A sum of squares for eight Pauli strings on five qubits

Each site has a spin ½ with Pauli matrices X, Y, Z, and a string is a product of these. Enclose the lowest eigenvalue E₀ of
  (a) H = −Y₁ + Z₂ − Z₅ − X₁Z₄ − Z₂X₃ − Z₁X₃Z₄ − Z₂Z₃Z₅ − X₂Y₄Z₅
  (b) H = −4Y₁ + 2Z₂ + 4Z₅ + 2X₁Z₄ − 3Z₂X₃ + 2Z₁X₃Z₄ − Z₂Z₃Z₅ − 3X₂Y₄Z₅

Bounds are rounded outwards (lower ones down, upper ones up). Unless stated otherwise, percentages come from the rounded numbers as printed.

(a) Giving each term its own lowest eigenvalue, E₀ ≥ −8. The aim is to write the energy as a constant plus squares A†A, whose means cannot be negative. In A†A, two strings with real coefficients leave a cross term only if they commute, and a relative factor i reverses that. Take
  A₁ = 2 + 2Z₂ − X₂Y₄Z₅
    A₁² = 9 + 8Z₂ − 4X₂Y₄Z₅
  A₂ = 6 − 4Y₁ − 4X₁Z₄ − 2Z₁X₃Z₄ − Z₁Z₂Z₄
    A₂² = 73 − 48Y₁ − 48X₁Z₄ − 24Z₁X₃Z₄ − 12Z₁Z₂Z₄ + 4Z₂X₃
  A₃ = 4 − 2Z₂X₃ − Z₁X₃Z₄ − 2Z₂Z₃Z₅ − X₂Y₄Z₅
    A₃² = 26 − 16Z₂X₃ − 8Z₁X₃Z₄ − 16Z₂Z₃Z₅ − 8X₂Y₄Z₅ + 4Z₁Z₂Z₄
Let W = 6A₁² + A₂² + 3A₃², and compare it with the energy term by term:
operator | coefficient in W | in 48H
Y₁ | −48 | −48
Z₂ | 6·8 = 48 | 48
Z₅ | 0 | −48
X₁Z₄ | −48 | −48
Z₂X₃ | 4 + 3·(−16) = −44 | −48
Z₁X₃Z₄ | −24 + 3·(−8) = −48 | −48
Z₂Z₃Z₅ | 3·(−16) = −48 | −48
X₂Y₄Z₅ | 6·(−4) + 3·(−8) = −48 | −48
Z₁Z₂Z₄ | −12 + 3·4 = 0 | 0
1 | 6·9 + 73 + 3·26 = 205 | 0
So 48H = W − 205 − 48Z₅ − 4Z₂X₃. As ⟨W⟩ ≥ 0 and no string's mean exceeds 1 in size, E₀ ≥ (−205 − 48 − 4)/48 = −257/48 ≥ −5.3542.

For an upper bound, start from the uniform mixture with Z₂ = X₃ = Z₁Z₄ = −1, Z₅ = 1. With c = cos θ and s = sin θ, U = exp(iθG/2) has U†PU = cP + i·sPG if P anticommutes with G. Apply U in turn for
  G = Y₁X₃, c₁ = 21/29, s₁ = −20/29
  G = X₁X₃Z₄, c₂ = 21/29, s₂ = 20/29
  G = Y₃Z₅, c₃ = 4/5, s₃ = 3/5
  G = Y₂Y₄Z₅, c₄ = 24/25, s₄ = 7/25
Only products of the fixed strings have nonzero means in the starting state, so ⟨Y₁⟩ = c₁s₂ = 420/841, ⟨Z₂⟩ = −c₄ = −24/25, ⟨Z₅⟩ = 1, ⟨X₁Z₄⟩ = −s₁c₄ = 96/145, ⟨Z₂X₃⟩ = c₃c₄ = 96/125, ⟨Z₁X₃Z₄⟩ = c₁c₂c₃c₄ = 42336/105125, ⟨Z₂Z₃Z₅⟩ = s₃c₄ = 72/125, ⟨X₂Y₄Z₅⟩ = s₄ = 7/25. This gives ⟨H⟩ = −420/841 − 24/25 − 1 − 96/145 − 96/125 − 42336/105125 − 72/125 − 7/25 ≤ −5.1481.

Hence −5.3542 ≤ E₀ ≤ −5.1481, a gap of 4.0% of the trial energy's depth below the spectrum's mean (at 0). Numerically (uncertified) E₀ ≈ −5.2284, so the lower bound has 61% of the slack. Of the unrounded lower bound's slack in the ground state, in shares rounded to add up, the squares in turn hold 20%, 21%, 41%, and the leftover terms 18%.

(b) Term by term, E₀ ≥ −21. Take
  A₁ = 3 − 6X₂Y₄Z₅ − iY₂Z₃Y₄ + 2iY₂Y₄Z₅ − 3iY₂X₃Y₄Z₅
    A₁†A₁ = 59 − 36X₂Y₄Z₅ − 12Z₂Z₃Z₅ + 24Z₂ − 36Z₂X₃ − 4Z₃Z₅ − 12X₃
  A₂ = 5 − 4Y₁ + 2X₁Z₄ + 2Z₁X₃Z₄
    A₂² = 49 − 40Y₁ + 20X₁Z₄ + 20Z₁X₃Z₄
  A₃ = 3Z₂ + 3Z₂X₃ + Z₂Z₃Z₅
    A₃² = 19 + 18X₃ + 6Z₃Z₅
Let W = 15A₁†A₁ + 18A₂² + 10A₃²:
operator | in W | in 180H
Y₁ | 18·(−40) = −720 | −720
Z₂ | 15·24 = 360 | 360
Z₅ | 0 | 720
X₁Z₄ | 18·20 = 360 | 360
Z₂X₃ | 15·(−36) = −540 | −540
Z₁X₃Z₄ | 18·20 = 360 | 360
Z₂Z₃Z₅ | 15·(−12) = −180 | −180
X₂Y₄Z₅ | 15·(−36) = −540 | −540
Z₃Z₅ | 15·(−4) + 10·6 = 0 | 0
X₃ | 15·(−12) + 10·18 = 0 | 0
1 | 15·59 + 18·49 + 10·19 = 1957 | 0
So 180H = W − 1957 + 720Z₅. Thus E₀ ≥ (−1957 − 720)/180 = −2677/180 ≥ −14.8723.

For an upper bound, take these blocks side by side (unnormalized, with Z = 1 on ↑):
  6|↑↑⟩ − 5|↑↓⟩ + (−2 + 4i)|↓↑⟩ + (1 − 3i)|↓↓⟩ on sites 1 and 3, with ⟨X₁⟩ = −34/91, ⟨Y₁⟩ = 6/7, ⟨X₃⟩ = −88/91, ⟨Z₃⟩ = 3/13, ⟨Z₁X₃⟩ = −32/91
  −i|↑↓↓⟩ + 5|↓↑↓⟩ on sites 2, 4 and 5, with ⟨Z₂⟩ = −12/13, ⟨Z₄⟩ = ⟨Z₂Z₅⟩ = 12/13, ⟨Z₅⟩ = −1, ⟨X₂Y₄Z₅⟩ = 5/13
A term's mean is the product of its parts' means in the blocks. This gives ⟨H⟩ = −4·(6/7) + 2·(−12/13) + 4·(−1) + 2·(−34/91)·(12/13) − 3·(−12/13)·(−88/91) + 2·(−32/91)·(12/13) − (12/13)·(3/13) − 3·(5/13) ≤ −14.6584.

Hence −14.8723 ≤ E₀ ≤ −14.6584, a gap of 1.5% of the trial energy's depth below the spectrum's mean (at 0). Numerically E₀ ≈ −14.7397, so the lower bound has 62% of the slack. The squares hold 43%, 54%, 3%, and the leftover terms 0%.